Cutting a C₂₁H₁₅ anion with four hexagons into fragments: lower bounds in the Hubbard model

The neutral parent is C₂₁H₁₅, with the SMILES [CH2]c1cccc2cc(C=C)c3ccc4ccccc4c3c12. Its 21 carbons, numbered in that order, have one π orbital each, and the 24 bonds are 1–2–…–10, 11–12–…–21, 2–21, 6–21, 8–11, 11–20 and 14–19. The Hamiltonian is H = −t Σ hᵢⱼ + U Σ nᵢ↑nᵢ↓, where hᵢⱼ = Σσ (c†ᵢσ cⱼσ + h.c.) hops along a bond. Here t = 1 and U = 8, so energies are in units of t.

We bound E₀, the lowest energy of this finite lattice model with 22 π electrons, using interacting pieces of at most six atoms.

Bounds are rounded outwards (lower ones down, upper ones up). Gaps and percentages come from the printed numbers.

From above, the best determinant found, which breaks spin symmetry with |n↑ − n↓| up to 0.97, gives 1.082 and a matrix-product state of bond dimension 300 gives E₀ ≤ −1.447, with a hopping energy of −15.7. For a lower bound, put xᵢ = nᵢ − 1 and qᵢ = xᵢ²/2. Since Σxᵢ = 1, the on-site terms equal 8Σqᵢ + 4, and any multiple μ(Σxᵢ − 1) can be subtracted. If H is cut into pieces, E₀ is at least the sum of their lowest eigenvalues, each taken over all electron numbers N and spins S (Anderson's bound).

Start with the bonds. Each term is shared equally among those of the 24 pieces that contain it. Here μ = 3.6, which leaves a constant of 7.6. Like pieces share a row.

piece | how many | N, S | energy ≥
−h₁₂ + 8q₁ + (8/3)q₂ − 3.6x₁ − 1.2x₂ | 1 | 2, 0 | −0.775
−h₂₃ + (8/3)q₂ + 4q₃ − 1.2x₂ − 1.8x₃ | 9 | 2, 0 | −0.953
−h₂,₂₁ + (8/3)(q₂ + q₂₁) − 1.2(x₂ + x₂₁) | 7 | 2, 0 | −1.071
−h₃₄ + 4(q₃ + q₄) − 1.8(x₃ + x₄) | 6 | 2, 0 | −0.829
−h₉,₁₀ + 4q₉ + 8q₁₀ − 1.8x₉ − 3.6x₁₀ | 1 | 3, 1/2 | −0.705

So E₀ ≥ 7.6 − 0.775 − 9×0.953 − 7×1.071 − 6×0.829 − 0.705 = −14.928. The pieces' ground states disagree: ⟨q₉⟩ is 0.094 in {8, 9} but 0.275 in {9, 10} (the trial state has 0.042). Moving a little of a term to the piece where it contributes the higher energy raises the sum.

The next table tunes the shares, then adds a free-electron piece that spans the whole graph (its minimum is −Σ|one-electron levels|), and then lets overlapping pieces trade terms Sᵢ·Sⱼ, xᵢxⱼ and longer hops that cancel in the sum. Each entry has its own tuned μ. A piece that lies inside a larger one is dropped. A linking piece is a bond that those rings miss, with its neighbours if that makes at most six.

pieces | how many | atoms in each | equal | tuned | free piece | trades | gap/hopping energy | seconds
bonds | 24 | 2 | −14.91 | −14.76 | −12.25 | −12.25 | 69% | 6.1
stars (an atom and its neighbours) | 19 | 3–4 | −5.84 | −4.32 | −4.32 | −4.25 | 18% | 10
connected triples | 35 | 3 | −7.55 | −6.32 | −6.32 | −6.28 | 31% | 21
hexagons with linking pieces | 6 | 4–6 | −4.30 | −3.84 | −3.84 | −3.73 | 15% | 25
connected sets of four | 60 | 4 | −7.12 | −3.97 | −3.97 | −3.78 | 15% | 200
bonds with all their neighbours | 22 | 4–6 | −5.39 | −3.40 | −3.40 | −3.20 | 11% | 120

For the bonds with all their neighbours, the three steps remove 50%, 0% and 5% of the equal shares' gap.

Here is a whole certificate on the hexagons with linking pieces, with the shares from the column “tuned” rounded. Here μ = 2.6, which leaves a constant of 6.6. A piece's slack is its mean in the trial state less its bound.

piece | copies | N, S | energy ≥ | slack
−h₁₂ − 0.5h₂₃ − 0.7h₂,₂₁ + 8q₁ + 5.9q₂ + 1.4q₃ + 1.7q₂₁ − 2.6x₁ − 1.9x₂ − 0.5x₃ − 0.6x₂₁ | 1 | 5, 1/2 | −0.955 | 0.210
−0.5h₂₃ − 0.3(h₂,₂₁ + h₆,₂₁) − (h₃₄ + h₄₅ + h₅₆) + 2.1q₂ + 6.6q₃ + 8(q₄ + q₅) + 3.6q₆ + 1.6q₂₁ − 0.7x₂ − 2.1x₃ − 2.6(x₄ + x₅) − 1.3x₆ − 0.4x₂₁ | 1 | 6, 0 | −1.675 | 0.294
−(h₆₇ + h₂₀,₂₁) − 0.7h₆,₂₁ − 0.6h₇₈ − 0.5h₈,₁₁ − 0.4h₁₁,₂₀ + 4.4q₆ + 7q₇ + 2.9q₈ + 2.3q₁₁ + 4q₂₀ + 4.7q₂₁ − 1.3x₆ − 2.3x₇ − x₈ − 0.6x₁₁ − 1.2x₂₀ − 1.6x₂₁ | 1 | 6, 0 | −2.084 | 0.719
−0.4h₇₈ − (h₈₉ + h₉,₁₀) − 0.5h₈,₁₁ + q₇ + 5.1q₈ + 8(q₉ + q₁₀) + 1.7q₁₁ − 0.3x₇ − 1.6x₈ − 2.6(x₉ + x₁₀) − 0.5x₁₁ | 1 | 6, 0 | −1.164 | 0.199
−(h₁₁,₁₂ + h₁₂,₁₃ + h₁₃,₁₄ + h₁₉,₂₀) − 0.6(h₁₁,₂₀ + h₁₄,₁₉) + 4(q₁₁ + q₁₄ + q₂₀) + 8(q₁₂ + q₁₃) + 4.6q₁₉ − 1.5x₁₁ − 2.6(x₁₂ + x₁₃) − 1.3x₁₄ − 1.4(x₁₉ + x₂₀) | 1 | 7, 1/2 | −2.463 | 0.719
−(h₁₄,₁₅ + h₁₅,₁₆ + h₁₆,₁₇ + h₁₇,₁₈ + h₁₈,₁₉) − 0.4h₁₄,₁₉ + 4q₁₄ + 8(q₁₅ + q₁₆ + q₁₇ + q₁₈) + 3.4q₁₉ − 1.3x₁₄ − 2.6(x₁₅ + x₁₆ + x₁₇ + x₁₈) − 1.2x₁₉ | 1 | 7, 1/2 | −2.192 | 0.345

So E₀ ≥ 6.6 − 0.955 − 1.675 − 2.084 − 1.164 − 2.463 − 2.192 = −3.933. The slacks add up to 2.486, which is this certificate's gap, and 29% of that lies in the piece on {6, 7, 8, 11, 20, 21}. The best entry in the table of all the cuts gives −3.20 ≤ E₀ ≤ −1.447.